Testing ten moments of four fermion modes

The c are fermion operators, and n = c†c. Does any state have these means?
  (a) ⟨n₁n₂⟩ = 0.16, ⟨n₂n₃⟩ = 0.16, ⟨n₂n₄⟩ = 0.16, ⟨n₃n₄⟩ = 0.36, ⟨n₂c†₁c₃⟩ = 0.16, ⟨n₂c†₁c₄⟩ = 0.16, ⟨n₂c†₃c₄⟩ = 0.16, ⟨n₃c†₂c₄⟩ = −0.24, ⟨n₄c†₂c₃⟩ = 0.24, ⟨c†₁c†₂c₄c₃⟩ = −0.24
  (b) ⟨n₁n₂⟩ = 0.84, ⟨n₂n₃⟩ = 0.1, ⟨n₂n₄⟩ = 0.16, ⟨n₃n₄⟩ = 0.04, ⟨n₂c†₁c₃⟩ = 0, ⟨n₂c†₁c₄⟩ = 0.32, ⟨n₂c†₃c₄⟩ = −0.1, ⟨n₃c†₂c₄⟩ = 0, ⟨n₄c†₂c₃⟩ = −0.08, ⟨c†₁c†₂c₄c₃⟩ = 0.16
  (c) ⟨n₁n₂⟩ = 0.1, ⟨n₂n₃⟩ = 0.64, ⟨n₂n₄⟩ = 0.04, ⟨n₃n₄⟩ = 0.26, ⟨n₂c†₁c₃⟩ = 0.2, ⟨n₂c†₁c₄⟩ = 0, ⟨n₂c†₃c₄⟩ = 0.16, ⟨n₃c†₂c₄⟩ = 0.32, ⟨n₄c†₂c₃⟩ = −0.08, ⟨c†₁c†₂c₄c₃⟩ = 0
  (d) ⟨n₁n₂⟩ = 0.04, ⟨n₂n₃⟩ = 0.36, ⟨n₂n₄⟩ = 0.36, ⟨n₃n₄⟩ = 0.04, ⟨n₂c†₁c₃⟩ = 0.12, ⟨n₂c†₁c₄⟩ = −0.08, ⟨n₂c†₃c₄⟩ = −0.24, ⟨n₃c†₂c₄⟩ = −0.12, ⟨n₄c†₂c₃⟩ = 0.02, ⟨c†₁c†₂c₄c₃⟩ = −0.04

(a) For A = x₁·c₂c₁ + x₂·c₃c₂ + x₃·c₄c₂ + x₄·c₄c₃ with real x, every state has ⟨A†A⟩ = xᵀMx ≥ 0 (the D condition). Here Mᵢⱼ is the real part of ⟨Oᵢ†Oⱼ⟩, for the operators O in A. The given means are real, so the adjoint of each operator has the same mean:
  M₁₁ = ⟨n₁n₂⟩; M₁₂ = −⟨n₂c†₁c₃⟩; M₁₃ = −⟨n₂c†₁c₄⟩; M₁₄ = ⟨c†₁c†₂c₄c₃⟩
  M₂₂ = ⟨n₂n₃⟩; M₂₃ = ⟨n₂c†₃c₄⟩; M₂₄ = −⟨n₃c†₂c₄⟩
  M₃₃ = ⟨n₂n₄⟩; M₃₄ = ⟨n₄c†₂c₃⟩
  M₄₄ = ⟨n₃n₄⟩
With the given numbers, M = [[0.16, −0.16, −0.16, −0.24], [−0.16, 0.16, 0.16, 0.24], [−0.16, 0.16, 0.16, 0.24], [−0.24, 0.24, 0.24, 0.36]]. No principal 2 × 2 minor is negative. Completing squares,
  25xᵀMx = (2x₁ − 2x₂ − 2x₃ − 3x₄)².

No square has a negative coefficient, which proves nothing by itself. But the means are those of −2|1100⟩ − 2|1010⟩ + 2|0110⟩ + 2|0101⟩ + 3|0011⟩ (created in the order of the modes), of squared norm 25.

(b) With the given numbers, M = [[0.84, 0, −0.32, 0.16], [0, 0.1, −0.1, 0], [−0.32, −0.1, 0.16, −0.08], [0.16, 0, −0.08, 0.04]]. Completing squares,
  50xᵀMx = 5(x₂ − x₃)² + 2(4x₁ − 2x₃ + x₄)² + 10x₁² − 5x₃².

The squared forms are independent, so a negative coefficient makes xᵀMx negative for some x, and no state has these means. For example, A = c₂c₁ + c₃c₂ + 2c₄c₂ + c₄c₃ demands ⟨n₁n₂⟩ + ⟨n₂n₃⟩ + 4⟨n₂n₄⟩ + ⟨n₃n₄⟩ − 2⟨n₂c†₁c₃⟩ − 4⟨n₂c†₁c₄⟩ + 4⟨n₂c†₃c₄⟩ − 2⟨n₃c†₂c₄⟩ + 4⟨n₄c†₂c₃⟩ + 2⟨c†₁c†₂c₄c₃⟩ ≥ 0, but 0.84 + 0.1 + 4·0.16 + 0.04 − 4·0.32 + 4·(−0.1) + 4·(−0.08) + 2·0.16 = −0.06.

(c) With the given numbers, M = [[0.1, −0.2, 0, 0], [−0.2, 0.64, 0.16, −0.32], [0, 0.16, 0.04, −0.08], [0, −0.32, −0.08, 0.26]]. Completing squares,
  50xᵀMx = 5(x₁ − 2x₂)² + 2(4x₂ + x₃ − 2x₄)² + 5x₄² − 20x₂².

No state has these means: A = c₂c₁ + c₃c₂ − c₄c₂ + c₄c₃ demands ⟨n₁n₂⟩ + ⟨n₂n₃⟩ + ⟨n₂n₄⟩ + ⟨n₃n₄⟩ − 2⟨n₂c†₁c₃⟩ + 2⟨n₂c†₁c₄⟩ − 2⟨n₂c†₃c₄⟩ − 2⟨n₃c†₂c₄⟩ − 2⟨n₄c†₂c₃⟩ + 2⟨c†₁c†₂c₄c₃⟩ ≥ 0, but 0.1 + 0.64 + 0.04 + 0.26 − 2·0.2 − 2·0.16 − 2·0.32 − 2·(−0.08) = −0.16.

(d) With the given numbers, M = [[0.04, −0.12, 0.08, −0.04], [−0.12, 0.36, −0.24, 0.12], [0.08, −0.24, 0.36, 0.02], [−0.04, 0.12, 0.02, 0.04]]. Completing squares,
  50xᵀMx = 2(x₁ − 3x₂ + 2x₃ − x₄)² + (5/2)(2x₃ + x₄)² − (5/2)x₄².

No state has these means: A = c₃c₂ + c₄c₂ − 2c₄c₃ demands ⟨n₂n₃⟩ + ⟨n₂n₄⟩ + 4⟨n₃n₄⟩ + 2⟨n₂c†₃c₄⟩ + 4⟨n₃c†₂c₄⟩ − 4⟨n₄c†₂c₃⟩ ≥ 0, but 0.36 + 0.36 + 4·0.04 + 2·(−0.24) + 4·(−0.12) − 4·0.02 = −0.16.